³³S in the s1/2–d3/2–f7/2 shell model with a Gaussian force

³³S is modelled as two protons and three neutrons outside an inert ²⁸Si core, in the finite basis of the orbits 1s1/2, 0d3/2 and 0f7/2 at ε = 0, 1.3 and 3.6 MeV. They interact only through the force v exp(−r₁₂²/b²), for oscillator orbitals of length b, with v = −30, −30, 6 and 6 MeV in triplet-even, singlet-even, triplet-odd and singlet-odd states. Bound the ground-state energy E, the lowest of 3,308 levels.

Bounds are rounded outwards (lower ones down, upper ones up). Gaps come from the printed numbers.

Some diagonal elements of the interaction V, in MeV:
d3/2–d3/2, J = 0…3: −1.40, −1.21, −0.35, −1.93
d3/2–f7/2, J = 2…5: −2.39, −1.29, −0.73, −1.81 (T = 0) and 0.34, −0.12, 0.11, −1.45 (T = 1)
f7/2–f7/2, J = 0…7: −1.79, −0.94, −0.65, −0.77, −0.28, −0.79, −0.14, −1.94
Between J = 0 pairs in s1/2, d3/2, f7/2, V ≈ [−2.44, −0.66, −0.78; −0.66, −1.40, −1.71; −0.78, −1.71, −1.79].

Average over all determinants of protons (s1/2)², neutrons (s1/2)² (d3/2)¹. Pair counts times means of the unrounded V, isospin 0 then 1, are 3·(−2.441) + 3·(−2.441) for s1/2–s1/2 and 1·(−1.668) + 3·(−0.371) for s1/2–d3/2. With Σε = 1.3, this centroid gives E ≤ −16.12.

H is the sum over 10 pairs of V + (ε₁ + ε₂)/4, whose lowest eigenvalues, with their (J, T), are at least −3.302 (0⁺, 1), −2.817 (1⁺, 0), −2.298 (1⁺, 0) and −1.368 (3⁺, 0). So E ≥ 10·(−3.302) ≥ −33.02. By Sasaki's bound one pair state holds at most (5 − 1)/2 = 2 pairs, so filling the multiplets gives E ≥ 6·(−3.302) + 4·(−2.817) ≥ −31.08.

Minimizing ⟨H⟩ over two-body density matrices that obey necessary conditions gives a lower bound. Coupled to good angular momentum, the matrix has 47 entries, with ⟨T²⟩ ≥ 3/4. D, Q and G require ⟨O†O⟩ ≥ 0 for O = aa, a†a† and a†a, and T1 and T2 require ⟨O†O + OO†⟩ ≥ 0 for a†a†a† and a†a†a, in blocks labelled by the rank, parity and isospin of O. Where a row's optimum clearly violates a block not yet imposed, one is named.
conditions | blocks, largest size | E ≥ | gap | violated eigenvalue | time
D | 18, 4 | −33.02 | 410% | G(1⁺, 0): −2.2 | 20 ms
DQ | 36, 4 | −32.36 | 393% | G(1⁺, 0): −1.5 | 40 ms
DG | 42, 5 | −18.22 | 39% | T2(1/2⁺, 3/2): −0.044 | 60 ms
DQG | 60, 5 | −18.22 | 39% | T2(1/2⁺, 3/2): −0.044 | 70 ms
+T1 | 93, 13 | −18.20 | 38% | T2(1/2⁺, 3/2): −0.041 | 0.1 s
+T2 | 132, 38 | −17.64 | 24% | – | 0.6 s
From above, Hartree–Fock (0.1 s) gives −16.16 and diagonalization in the better parity sector (1,669 states, 30 ms) gives −16.68. So −17.64 ≤ E ≤ −16.68 MeV, with the lower bound from the +T2 row, whose own certificate isn't printed. Gaps to that upper bound are shares of 3.99 MeV, the depth of V's lowest eigenvalue.

In the trial state, the DQG certificate's squares make up its gap of 1.54 MeV (G 89%, D 11%). Of its 24 G blocks, these matter most. Listed, from unrounded values, are the lowest eigenvalue at the DQ optimum, the MeV lost if the block is dropped, its squares' value in the trial state, and the main transitions in its leading square.
block | eigenvalue | loss | value | transitions
(1⁺, 0) | −1.50 | 2.3 | 0.65 | 85% f7/2→f7/2, 7% d3/2→d3/2, 5% s1/2→s1/2
(3⁻, 0) | −0.54 | 0.41 | 0.10 | 88% f7/2→s1/2, 8% f7/2→d3/2
(1⁺, 1) | −0.17 | 0.37 | 0.31 | 56% f7/2→f7/2, 35% s1/2→s1/2, 5% d3/2→d3/2
(2⁺, 0) | −0.96 | 0.20 | 0.17 | 89% d3/2→s1/2, 10% s1/2→d3/2
(3⁺, 0) | −0.64 | 0.073 | 0.02 | 99% f7/2→f7/2
(5⁻, 0) | −0.38 | 0.017 | 0.06 | 92% f7/2→d3/2, 8% d3/2→f7/2

The orbits' occupations (uncertified), and the number of pairs in the fullest J = 0 isotriplet, with I the total spin:
optimum | s1/2 | d3/2 | f7/2 | pairs | ⟨I²⟩
DQ | 2.00 | 1.71 | 1.29 | 10.00 | −84.6
DQG | 3.51 | 1.26 | 0.23 | 2.81 | 0.2
+T1 | 3.48 | 1.26 | 0.26 | 2.78 | 0.5
+T2 | 3.55 | 1.21 | 0.24 | 2.74 | 0.3
Hartree–Fock | 3.99 | 1.01 | 0 | 2.99 | 3.8
diagonalization | 3.87 | 1.07 | 0.05 | 2.89 | 3.8
The +T2 optimum is still no state, as an odd number of nucleons has ⟨I²⟩ ≥ 3/4.

The lowest level of each of these spins, with the same H, has these two lower bounds and upper bound:
I | DQG | +T2 | E ≤
1/2 | −18.21 | −17.63 | −13.20
3/2 | −18.10 | −17.47 | −16.68
5/2 | −17.85 | −17.08 | −12.22
7/2 | −17.42 | −16.47 | −13.84
9/2 | −16.81 | −15.64 | −10.29
11/2 | −16.03 | −14.58 | −10.07
13/2 | −14.98 | −13.30 | −7.39
These figures can't order I = 1/2 or 5/2 against I = 3/2. Above the I = 3/2 level, I = 7/2 lies at 0.21 to 3.63, I = 9/2 lies at 1.04 to 7.18 and I = 11/2 lies at 2.10 to 7.40 MeV, and I = 13/2 lies above it too.